Gap of a frustration-free condensate with 4 modes

N bosons with annihilators a, b, c, d have the Hamiltonian H/N, where H = B₁†B₁ + B₂†B₂ + 2B₃†B₃ + B₄†B₄ + 2B₅†B₅ and
B₁ = a² − 2ab
B₂ = ac − 2bc
B₃ = bc − bd
B₄ = c² − d²
B₅ = cd − d²
Bound the least nonzero level Δ as N → ∞.

All bounds are rounded outwards (lower ones down, upper ones up). The percentage width comes from the printed bounds.

H is a sum of positive terms hᵢⱼ, one for each pair of particles. On monomials in the creation operators it acts by differentiation, and is an integer matrix. It conserves n(c) + n(d). Two particles: H = [[2,−2], [−4,4]] on a²,ab; H = [[1,−2,0], [−2,6,−2], [0,−2,2]] on ac,bc,bd; H = [[2,0,−2], [0,2,−4], [−2,−2,6]] on c²,cd,d²; and H = 0 on any other pair. So a pair term has norm 8.

Upper bounds. A condensate φ on which every B vanishes has zero energy. Move one boson to an eigenvector of the weighted sum of ∇B∇Bᵀ/|φ|². That state is an eigenstate of H/N up to an error of order 1/√N, so each nonzero eigenvalue x is at least Δ. A search for condensates with low x gave these examples. By amplitudes a:b:c:d,
0:1:0:0 has [[4,0,0,0], [0,0,0,0], [0,0,6,−2], [0,0,−2,2]], x(x − 4)(x² − 8x + 8) = 0, so Δ ≤ 4 − 2√2 ≤ 1.172.
2:1:0:0 has [[4,−8,0,0], [−8,16,0,0], [0,0,2,−2], [0,0,−2,2]]/5, x²(5x − 4)(x − 4) = 0, so Δ ≤ 4/5.
0:0:1:1 has [[1,−2,0,0], [−2,4,0,0], [0,0,6,−6], [0,0,−6,6]]/2, x²(2x − 5)(x − 6) = 0, so Δ ≤ 5/2.
12:6:1:1 has [[145,−290,0,0], [−290,580,0,0], [0,0,78,−78], [0,0,−78,78]]/182, x²(7x − 6)(182x − 725) = 0, so Δ ≤ 6/7.
2:1:1:1 has [[5,−10,0,0], [−10,20,0,0], [0,0,8,−8], [0,0,−8,8]]/7, x²(7x − 16)(7x − 25) = 0, so Δ ≤ 16/7.
2:1:2:2 has [[8,−16,0,0], [−16,32,0,0], [0,0,26,−26], [0,0,−26,26]]/13, x²(13x − 40)(x − 4) = 0, so Δ ≤ 40/13.

Lower bounds. H² sums products of pair terms that coincide (≥ 0), share one particle (T) or are disjoint (R ≥ 0). If T + tR ≥ κH for n particles and some fixed t, averaging over the n-subsets of N particles gives T + tR(n − 3)/(N − 3) ≥ κH(N − 2)/(n − 2). For large N the left side is at most H², so Δ ≥ κ/(n − 2). For n = 3, κ is the least generalized eigenvalue away from the zero mode. On the classes of connected states on which H acts:
a³,a²b,ab²: H = [[6,−4,0], [−12,10,−4], [0,−4,8]], T = [[48,−40,16], [−120,104,−48], [48,−48,32]], κ² − 12κ + 16 = 0, κ = 6 − 2√5
a²c,a²d,abc,abd,b²c,b²d: H = [[4,0,−4,0,0,0], [0,2,0,−2,0,0], [−8,0,11,−2,−4,0], [0,−4,−2,6,0,0], [0,0,−2,0,12,−4], [0,0,0,0,−4,4]], T = [[26,0,−34,4,16,0], [0,0,4,−4,0,0], [−68,8,92,−18,−64,8], [8,−8,−18,16,8,0], [16,0,−32,4,80,−32], [0,0,4,0,−32,16]], 2κ⁵ − 29κ⁴ + 76κ³ + 266κ² − 872κ + 320 = 0, κ = −3.116
ac²,acd,ad²,bc²,bcd,bd²: H = [[4,0,−2,−4,0,0], [0,3,−4,0,−2,0], [−2,−2,6,0,0,0], [−4,0,0,14,−2,−2], [0,−2,0,−4,10,−8], [0,0,0,−2,−4,10]], T = [[18,0,−4,−44,4,8], [0,4,−4,8,−12,8], [−4,−2,0,8,4,0], [−44,4,8,128,−28,−16], [8,−12,8,−56,80,−88], [8,4,0,−16,−44,72]], 69κ⁵ − 1331κ⁴ + 6780κ³ − 2356κ² − 13424κ + 6624 = 0, κ = −1.328
c³,c²d,cd²,d³: H = [[6,0,−2,0], [0,6,−4,−6], [−6,−4,10,−12], [0,−2,−4,18]], T = [[24,0,−16,24], [0,32,−16,−48], [−48,−16,104,−216], [24,−16,−72,240]], κ³ − 23κ² + 142κ − 256 = 0, κ = 3.389
That proves nothing.
For n = 4, t = 1, κ is the least generalized eigenvalue away from the zero mode. On the classes of connected states on which H acts:
a⁴,a³b,a²b²,ab³: H = [[12,−6,0,0], [−24,18,−8,0], [0,−12,18,−6], [0,0,−4,12]], T + R = [[216,−144,48,0], [−576,456,−240,48], [288,−360,336,−144], [0,48,−96,96]], (κ − 12)(κ² − 30κ + 96) = 0, κ = 15 − √129
the 8 states connected to a³c: 9κ⁷ − 590κ⁶ + 14408κ⁵ − 161840κ⁴ + 787408κ³ − 751712κ² − 4046336κ + 5744640 = 0, κ = −2.091
the 9 states connected to a²c²: κ = 0.3074
the 8 states connected to ac³: κ = 1.653
c⁴,c³d,c²d²,cd³,d⁴: H = [[12,0,−2,0,0], [0,12,−4,−6,0], [−12,−6,16,−12,−12], [0,−6,−8,24,−24], [0,0,−2,−6,36]], T + R = [[120,0,−40,24,24], [0,144,−48,−120,192], [−240,−72,320,−288,−240], [96,−120,−192,672,−1152], [24,48,−40,−288,1176]], 17κ⁴ − 1296κ³ + 33120κ² − 338176κ + 1188096 = 0, κ = 8.456
That proves nothing.

Lower bounds on Δ as n grows. Knabe's version uses only the n-particle gap ε and the pair term's norm, and the other columns are κ/(n − 2):
n | largest matrix | gap ε of H ≥ | Knabe (ε − 8)/(n − 2) | t = 0 | t = 1 | t = 100 | seconds
3 | 6 | 0.9246 | none | fails (≈ −3.1) | fails (≈ −3.1) | fails (≈ −3.1) | 0.02
4 | 9 | 1.775 | none | fails (≈ −1.3) | fails (≈ −1.0) | fails (≈ −0.23) | 0.02
5 | 12 | 2.588 | none | fails (≈ −0.69) | fails (≈ −0.40) | 0.628 | 0.03
7 | 20 | 4.187 | none | fails (≈ −0.15) | 0.0846 | 0.762 | 0.06
10 | 36 | 6.581 | none | 0.171 | 0.347 | 0.782 | 0.1
15 | 72 | 10.57 | 0.197 | 0.394 | 0.516 | 0.7900 | 0.3
25 | 182 | 18.56 | 0.459 | 0.562 | 0.637 | 0.7947 | 2

So 0.7947 ≤ Δ ≤ 4/5, a width of 0.66% of the upper bound. A worst state (uncertified) at n = 25, t = 100 has mean composition 77:19:2:2%, against 80:20:0:0% for the best condensate above.